Barta's bound for the XXZ model on an 18-site fragment of the honeycomb lattice

For 18 spins 1/2, H = Σ (SᵢˣSⱼˣ + SᵢʸSⱼʸ + 2 SᵢᶻSⱼᶻ) over 19 bonds: 1–2, 2–3, 2–5, 3–6, 4–5, 4–8, 5–9, 6–10, 7–8, 9–10, 9–13, 10–14, 11–12, 11–15, 13–16, 14–15, 14–17, 16–17, 17–18. Bound the lowest energy E with total Sᶻ = 0, and the step from E to the lowest energy with Sᶻ = 1.

Bounds are rounded outwards (lower ones down, upper ones up) unless marked “about”, and the stars' minima are rounded down. Errors and the step's range come from the printed bounds.

Rotating the sublattice {1,3,5,8,10,12,13,15,17} by π about z (Marshall) makes every exchange element −1/2, so E ≥ min Hψ/ψ for any ψ > 0 on the 48,620 configurations with 9 spins down. If a counts antiparallel bonds, ψ = 1 has Hψ/ψ = 9.5 − 1.5a. As a is at most 19 and averages 19×2×9×9/(18×17) = 171/17, −19 ≤ E ≤ −5.588.

Take ψ = tᵃ with t = 1.56. Exchanging an antiparallel bond's spins adds −½t^(the change in a) to the diagonal energy. The worst configuration at each a:
a | configurations | down spins of the worst | Hψ/ψ
19 | 2 | {1,3,5,8,10,12,13,15,17} | −9.5 − ½(2t⁻¹ + 6t⁻² + 6t⁻³ + 5t⁻⁴) ≥ −12.587
18 | 4 | {1,3,5,8,10,11,13,15,17} | −8.5 − ½(t + 2t⁻¹ + 5t⁻² + 5t⁻³ + 5t⁻⁴) ≥ −12.029
17 | 48 | {1,5,6,8,10,12,13,15,17} | −7.5 − ½(t² + 1 + 2t⁻¹ + 7t⁻² + 4t⁻³ + 2t⁻⁴) ≥ −11.992
16 | 144 | {1,3,5,8,10,12,13,14,17} | −6.5 − ½(t³ + t + 1 + 3t⁻¹ + 5t⁻² + 3t⁻³ + 2t⁻⁴) ≥ −12.231
15 | 656 | {1,3,8,9,10,12,13,15,17} | −5.5 − ½(t⁴ + 3 + 4t⁻¹ + 4t⁻² + 2t⁻³ + t⁻⁴) ≥ −12.413
14 | 1656 | {1,3,5,8,9,11,13,15,17} | −4.5 − ½(t⁴ + 2t + 2 + 2t⁻¹ + 5t⁻² + 2t⁻³) ≥ −11.953
13 | 3564 | {2,3,5,8,12,13,14,15,17} | −3.5 − ½(t⁴ + 2t² + 3 + 5t⁻¹ + 2t⁻²) ≥ −12.409
12 | 6188 | {2,3,5,7,9,12,13,15,17} | −2.5 − ½(t⁴ + t³ + 2t² + t + 1 + 2t⁻¹ + 3t⁻² + t⁻³) ≥ −12.463
11 | 8152 | {2,3,4,5,7,11,14,16,17} | −1.5 − ½(t⁴ + 5t² + 1 + 3t⁻¹ + t⁻²) ≥ −12.213
10 | 8684 | {1,4,6,8,10,11,14,16,17} | −0.5 − ½(t⁴ + t³ + 4t² + 2t + t⁻¹ + t⁻²) ≥ −12.313
9 | 8048 | {1,4,6,8,10,12,14,16,17} | 0.5 − ½(t⁴ + 2t³ + 4t² + 2t) ≥ −12.685
8 | 5920 | {2,3,4,5,8,14,15,16,17} | 1.5 − ½(2t⁴ + 5t² + t) ≥ −11.287
7 | 3376 | {1,7…11,13,14,15} | 2.5 − ½(2t⁴ + t³ + 3t² + t) ≥ −9.752
6 | 1544 | {3,6…10,12,13,16} | 3.5 − ½(2t⁴ + 2t³ + t² + t) ≥ −8.216
5 | 508 | {1,2,3,6,7,8,10,14,15} | 4.5 − ½(3t⁴ + 2t²) ≥ −6.818
4 | 100 | {4,5,7,8,9,11,12,13,15} | 5.5 − ½(2t⁴ + t³ + t²) ≥ −3.538
3 | 26 | {1,2,3,6,10,11,12,14,15} | 6.5 − ½(3t⁴) ≥ −2.384
So E ≥ −12.685. Raising t worsens the row a = 9, and lowering it a = 19. Numerically, those values of a hold 0.014% and 39% of the true state's weight.

For comparison, a star of d bonds with Sᶻ = m has its lowest level at −Δ/4 − ½√((d+1)²/4 + (Δ² − 1)m²) if |m| ≤ (d − 1)/2, where Δ = 2 is the zz coupling. Its polarized states, at Δd/4, lie higher. H is the sum of the stars of 1, 2 and 3 bonds around {1,3,5,8,10,12,13,15,17}, with the minima −0.5 − 2/4, −0.5 − ½√(1.5² + 3×0.5²) and −0.5 − ½√(2² + 3×1²), so E ≥ −2×1 − 4×1.367 − 3×1.823 = −12.937.

The eigenvector certifies −11.40234 ≤ E ≤ −11.40233. Barta's and Rayleigh's bounds, each optimized, with parameters counted after symmetry and errors relative to that upper end:
  tᵃ (1 parameter, 0.1 s): −12.604 (11%) and −10.630 (6.8%)
  a factor per bond (10 parameters, 0.3 s): −12.239 (7.3%) and −10.891 (4.5%)
  + pairs at distance 2 (23 parameters, 1 s): −11.941 (4.7%) and −10.971 (3.8%)
  + all pairs (72 parameters, 9 s): −11.620 (1.9%) and −11.351 (0.45%)
Rayleigh's best t is about 2.375, and at its unrounded value Barta's bound is about −48.9.

With 8 spins down, such functions give [−11.082, −10.647]. So by them alone the step lies between −11.082 + 11.351 = 0.269 and −10.647 + 11.62 = 0.973. That sector's eigenvector certifies [−10.72175, −10.72174], and the two eigenvectors narrow the difference to [0.68058, 0.6806].